A Delsarte–Yudin test of orthogonal simplices with 4 and 4 vertices as a ground state of 1/r on S⁵

N = 8 classical particles lie on the unit sphere in ℝ⁶, and r is the chord between two. The energy E sums 1/r over all 28 pairs, and E₀ is its minimum. The candidate is the vertices of regular simplices of 4 and 4 points, centred at 0 in mutually orthogonal subspaces.

Bounds are rounded outwards (lower ones down, upper ones up). Unlike other decimals, differences from a bound (also as percentages) use its printed value.

The simplices contain 12 pairs with inner product −1/3, and the other 16 pairs are orthogonal.

With t = x·y = 1 − r²/2, a pair has f(t) = 1/(2 − 2t)^(1/2). The zonal polynomials of S⁵ are P₁ = t, P₂ = (6t² − 1)/5, P₃ = (8t³ − 3t)/5, … Decimals are calculated from unrounded values, and then rounded.
t | partners n | f | P₂ | P₃
−1/3 | 3 | 0.6123724 | −1/15 | 19/135
0 | 4 | 0.7071068 | −1/5 | 0
So E/N = ½ Σ n f = 2.332772. The candidate's structure factors S_k = 1 + Σ n P_k are S₁ = 0, S₂ = 0, S₃ = 64/45, so it's a 2-design. Any configuration's S_k are sums of squares, and for h = Σ c_k P_k,
2E/N = 8c₀ − h(1) + Σ n (f − h) + Σ_(k≥1) c_k S_k.
A bound needs h ≤ f and c₁, c₂, … ≥ 0.

Interpolating f at its own −1/3, −1/3, 0, 0 gives Newton coefficients 0.6123724, 0.2296397, 0.1636901, 0.1330828, and h = 0.7491754 + 0.4034595 P₁ + 0.2103433 P₂ + 0.08317677 P₃. It proves E₀/N ≥ 2.27362, and misses the candidate by (c₃S₃)/2 ≈ 0.059.

In an ideal 2-design, the 7 partners would have Σt = −1, Σt² = 1/3. Radau quadrature puts them at −1 and the root of 9t + 1, with weights 0.25, 6.75. The divided differences of f at −1, −1/9, −1/9 are
order 0: 0.5, 0.6708204, 0.6708204
order 1: 0.1921729, 0.3018692
order 2: 0.1234083
Newton's products expand as
t + 1 = 1 + P₁
(t + 1)(t + 1/9) = 5/18 + (10/9) P₁ + (5/6) P₂
So h = 0.726453 + 0.3292932 P₁ + 0.1028402 P₂. The slack f − h = (t + 1)(t + 1/9)² f⁽³⁾(ξ)/6 is nonnegative, like every derivative of f. Hence E₀/N ≥ (8c₀ − h(1))/2 ≈ (8 × 0.726453 − 1.158586)/2, and
2.32651 ≤ E₀/N ≤ 2.33278.

These bounds differ by 0.00627, which is 1.6% of the 0.383 saved over random positions. Of the slack, 60.9% comes from t = −1/3 and 39.1% from t = 0. The best of 100 numerical descents has the candidate's energy, to 0.01% of the gap, so its optimality is left open here.

Lower degrees give 2.315 (degree 1, contacts at −0.143).